A particle in a wavy disc with the harmonics 1 and 6

A hard wall follows (0.8ρ cos t, ρ sin t), with ρ = 1 + 0.3 cos t + 0.02 cos 6t. Bound the lowest eigenvalue λ of the continuum −∇² inside.

Bounds, including those on the sums u and v, are rounded outwards (lower ones down, upper ones up). Percentages come from the printed bounds.

The area is 0.83616π, so Faber–Krahn gives λ ≥ 6.916. In polar coordinates, these two sums solve −∇²ψ = k²ψ exactly, for k = 2.64 and 2.71:

u = J₀(2.64r) + 0.76 J₁(2.64r) cos θ − 0.29 J₂(2.64r) cos 2θ − 0.03 J₃(2.64r) cos 3θ − 0.04 J₄(2.64r) cos 4θ + 0.41 J₅(2.64r) cos 5θ + 2 J₆(2.64r) cos 6θ
v = J₀(2.71r) + 0.86 J₁(2.71r) cos θ − 0.31 J₂(2.71r) cos 2θ − 0.2 J₄(2.71r) cos 4θ + 0.74 J₅(2.71r) cos 5θ + 1.3 J₆(2.71r) cos 6θ

Along the part of the wall that symmetry doesn't repeat, with each term rounded to three decimals and left out if that gives zero:

t | r, θ | u on the wall | v on the wall
0° | 1.056, 0.0° | −0.180 + 0.314 − 0.138 − 0.008 − 0.004 + 0.013 + 0.015 = 0.012 | −0.210 + 0.334 − 0.149 − 0.023 + 0.026 + 0.012 = −0.010
15° | 1.051, 18.5° | −0.175 + 0.301 − 0.110 − 0.005 − 0.001 − 0.001 − 0.005 = 0.004 | −0.204 + 0.321 − 0.119 − 0.006 − 0.001 − 0.004 = −0.013
30° | 1.059, 35.8° | −0.184 + 0.253 − 0.044 + 0.002 + 0.003 − 0.013 − 0.013 = 0.004 | −0.213 + 0.269 − 0.047 + 0.018 − 0.026 − 0.010 = −0.009
45° | 1.098, 51.3° | −0.223 + 0.179 + 0.031 + 0.008 + 0.004 − 0.004 + 0.012 = 0.007 | −0.251 + 0.187 + 0.033 + 0.023 − 0.007 + 0.009 = −0.006
60° | 1.116, 65.2° | −0.241 + 0.114 + 0.091 + 0.009 + 0.001 + 0.014 + 0.018 = 0.006 | −0.268 + 0.119 + 0.098 + 0.004 + 0.027 + 0.013 = −0.007
75° | 1.065, 77.9° | −0.189 + 0.065 + 0.127 + 0.005 − 0.003 + 0.012 − 0.005 = 0.012 | −0.219 + 0.069 + 0.136 − 0.016 + 0.023 − 0.004 = −0.011
90° | 0.980, 90.0° | −0.091 + 0.133 − 0.003 − 0.010 = 0.029 | −0.123 + 0.144 − 0.018 − 0.008 = −0.005
105° | 0.911, 102.1° | −0.083 + 0.114 − 0.004 − 0.002 − 0.006 − 0.002 = 0.017 | −0.033 − 0.091 + 0.125 − 0.009 − 0.012 − 0.002 = −0.022
120° | 0.830, 114.8° | 0.115 − 0.178 + 0.074 − 0.005 − 0.004 + 0.003 = 0.005 | 0.083 − 0.198 + 0.081 + 0.002 − 0.007 + 0.003 = −0.036
135° | 0.713, 128.7° | 0.291 − 0.276 + 0.021 − 0.003 + 0.001 + 0.001 + 0.001 = 0.036 | 0.262 − 0.312 + 0.023 + 0.005 + 0.001 + 0.001 = −0.020
150° | 0.615, 144.2° | 0.441 − 0.353 − 0.024 − 0.001 + 0.001 + 0.001 − 0.001 = 0.064 | 0.417 − 0.401 − 0.027 + 0.003 + 0.002 = −0.006
165° | 0.579, 161.5° | 0.496 − 0.405 − 0.055 + 0.001 = 0.037 | 0.473 − 0.462 − 0.062 − 0.001 = −0.052
180° | 0.576, 180.0° | 0.500 − 0.426 − 0.069 + 0.002 − 0.001 = 0.006 | 0.478 − 0.487 − 0.077 − 0.003 − 0.002 = −0.091

A fine grid with a bound on the second derivative proves u ≥ 0.0038 and v ≤ −0.0038 on the whole wall. As v(0) = 1, a nodal domain of v lies inside, so λ ≤ 2.71² = 7.3441. If u were negative somewhere inside, that nodal domain would have the level 2.64², and so by Faber–Krahn an area of at least 0.8297π. For r ≤ 0.1, |Jₘ(x)| ≤ (x/2)ᵐ/m! gives u ≥ J₀(0.264) − 0.103 > 0. The remaining area 0.82616π is too small. So u is positive, and by Barta λ ≥ 2.64² = 6.9696. Linear programs for the coefficients, which must leave a margin for the gaps in the grid, give:

highest order | lower | upper | gap/upper | time
0 | 4.6 | 17.5 | 74% | 0.2 s
1 | 5.85 | 8.16 | 28% | 0.4 s
2 | 6.78 | 7.43 | 8.7% | 0.3 s
4 | 6.89 | 7.41 | 7.0% | 0.5 s
7 | 7.06 | 7.25 | 2.6% | 0.7 s
11 | 7.140 | 7.179 | 0.54% | 0.7 s
17 | 7.152 | 7.167 | 0.21% | 1.5 s

The best lower bound, 7.152, beats Faber–Krahn by 3.4%.